Is there a complete gap above band 3 of a hexagonal lattice with plane group p6?

An atom in the infinite continuum has H = −∇² + V with

V = [cos(2x − y) + cos(x − 2y) + cos(x + y)] + 1.5 [cos(3x − 2y) + cos(2x + y) + cos(x − 3y)].

The coordinates are the phases bᵢ·r of the cell's reciprocal basis, so ∇² = ∂x² + ∂x∂y + ∂y², with energies in units of ħ²b₁²/2m. Reciprocal vectors G = (h, j) have integer entries, and |G|² = h² + hj + j². Bound Δ = min E₄(k) − max E₃(k), over the whole Brillouin zone of the primitive cell.

Bounds are rounded outwards (lower ones down, upper ones up), and squared distances are rounded up. Percentages and bounds on Δ come from the printed numbers, unless marked “before rounding” or “by slope”.

Term by term V ≥ −(1×3 + 1.5×3) = −7.5, and subdividing the cell proves V ≥ v = −3.05. Treated as separate oscillators (uncertified), the wells give no gap above band 3, to the digits shown.

well at (in units of π) | per primitive cell | V | curvatures κ | quanta √(2κ) | lowest level
(0.10, 0.56) | 6 | −3.04 | 5.01, 12.1 | 3.17, 4.92 | 1.01
(0.14, 0.89) | 6 | −2.98 | 3.39, 13.9 | 2.60, 5.27 | 0.96
(2/3, 4/3) | 2 | 0.75 | 3.38, 3.38 | 2.60, 2.60 | 3.35

Symmetry and time reversal leave 1/6 of the zone, a triangle with corners Γ = (0, 0), K′ = (2/3, −1/3) and K = (1/3, 1/3), where |k|² ≤ 1/3. Plane waves up to a cutoff give upper bounds. On the rest H(k) ≥ d(G) = (|G| − |k|max)² − 3.05. If every d exceeds 0.3, subtracting Σ V|G⟩⟨G|V/(d − 0.3) over them (Schur) gives a lower matrix, whose levels below 0.3 are lower bounds at every k. Where a coarse search puts the edges, the two matrices give:

G² up to | waves | least d | E₃ at Γ | E₄ at Γ
3 | 13 | (√4 − 0.577)² − 3.05 ≈ −1.0 | ≤ 0.2501, no lower bound | ≤ 0.3230, no lower bound
4 | 19 | (√7 − 0.577)² − 3.05 ≈ 1.2 | [−1.6438, 0.0594] | [−0.9276, 0.2450]
13 | 55 | (√16 − 0.577)² − 3.05 ≈ 8.7 | [−0.1444, −0.1296] | [−0.0704, −0.0529]
27 | 97 | (√28 − 0.577)² − 3.05 ≈ 19.2 | [−0.1385, −0.1369] | [−0.0629, −0.0616]
49 | 187 | (√52 − 0.577)² − 3.05 ≈ 41.0 | [−0.1379353, −0.1379324] | [−0.0624571, −0.0624527]

With 187 waves, the symmetry points and corners show that Δ ≤ −0.0624 + 0.138 = 0.0756:

k | levels for V = 0 | lower bands, roughly | E₃ | E₄
Γ | 0, 1 (×6) | −0.747, −0.138 | [−0.1380, −0.1379] | [−0.0625, −0.0624]
M = (1/2, 0) | 1/4 (×2), 3/4 (×2) | −0.570, −0.536 | [−0.3149, −0.3148] | [0.0738, 0.0739]
K′ | 1/3 (×3), 4/3 (×3) | −0.521, −0.481 | [−0.4810, −0.4809] | [0.2105, 0.2106]

In between, use that H(k) − |k|² is affine in k. Cut the domain into six cells and freeze the three lowest states of each centre. Their top Ritz value is at least E₃ and convex in k, so the corners prove E₃ ≤ −0.0906:

corners | top Ritz value there
Γ, (1/6, −1/12), (1/12, 1/12) | −0.1075, −0.1917, −0.1918
(1/12, 1/12), (1/6, −1/12), (1/6, 1/6) | −0.2181, −0.1437, −0.3005
(1/6, −1/12), (1/3, −1/6), (1/6, 1/6) | −0.2063, −0.2748, −0.1998
(1/6, 1/6), (1/3, −1/6), (1/3, 1/12) | −0.2723, −0.2026, −0.3094
(1/6, 1/6), (1/3, 1/12), K | −0.3176, −0.3003, −0.4609
(1/3, −1/6), K′, K | −0.2865, −0.3445, −0.0906

For E₄, cut the domain afresh, and in each cell add to the lower matrix a large multiple of the projector on the centre's three lowest states. That has rank three, so the least eigenvalue μ is still at most E₄. For any point c, μ − |k − c|² is concave in k, so its least value at the corners bounds the whole cell. With rounded entries this gives E₄ ≥ −0.0792:

corners | μ there | c | squared distance to c | least difference
Γ, (1/12, −1/24), (1/12, 1/12) | −0.0792, −0.0479, −0.0057 | Γ | 0, 0.0053, 0.0209 | −0.0792
(1/12, −1/24), (1/6, −1/12), (1/12, 1/12) | −0.0398, −0.0016, −0.0196 | (1/12, −1/24) | 0, 0.0053, 0.0157 | −0.0398
(1/12, 1/12), (1/6, −1/12), (1/6, 1/6) | 0.0076, −0.0424, 0.0820 | (1/6, −1/12) | 0.0209, 0, 0.0625 | −0.0424
(1/6, −1/12), (1/3, −1/6), (1/6, 1/6) | −0.0004, 0.0646, 0.0088 | (0.17, 0.02) | 0.0111, 0.0311, 0.0211 | −0.0123
(1/6, 1/6), (1/3, −1/6), K | 0.0906, −0.0653, 0.1836 | (0.33, −0.17) | 0.0851, 0.0001, 0.2551 | −0.0715
(1/3, −1/6), K′, K | 0.0729, 0.1441, −0.0213 | (0.36, 0.17) | 0.1231, 0.1931, 0.0231 | −0.0502

Conversely, E₃ ≥ −0.1379353 at Γ and E₄ ≤ −0.0624527 there too, so Δ ≤ 0.0754826. The slack is the distance to that, as a share of its size. Now bisect the worst cell repeatedly, each half keeping its parent's bound if that is better. Here the corner values and distances aren't rounded. For comparison, the last column uses only that √(E + 3.05) has slope at most 1 in k, with at least as many cells.

cells | max E₃ ≤ | min E₄ ≥ | Δ ≥ | slack | time | Δ ≥, by slope
1 + 1 | 0.0004 | −0.1246 | −0.1250 | 266% | 21 ms | −1.9307
6 + 6 | −0.0906 | −0.0792 | 0.0114 | 85% | 0.2 s | −0.9092
24 + 24 | −0.1379317 | −0.0624573 | 0.0754744 | 0.011% | 0.7 s | −0.4003

So 0.0754744 ≤ Δ ≤ 0.0754826, and the gap is complete. Before rounding, the cutoff's uncertainty in the two levels behind the upper bound makes up 89% of this interval. Discarding the cells whose bounds rule them out puts the maximum within 0.0046 of Γ and the minimum within 0.0046 of Γ, up to symmetry.

The same proof at other depths gives:

V scaled by | max E₃ | min E₄ | Δ
0.25 | [0.8209, 0.8210] | [0.7856, 0.7857] | [−0.0354, −0.0352]
0.5 | [0.5556, 0.5557] | [0.5813, 0.5814] | [0.0256, 0.0258]
0.75 | [0.2303, 0.2304] | [0.2799, 0.2800] | [0.0495, 0.0497]
1 | [−0.1379353, −0.1379317] | [−0.0624573, −0.0624527] | [0.0754744, 0.0754826]

The gap opens between 0.25 and 0.5 times this depth.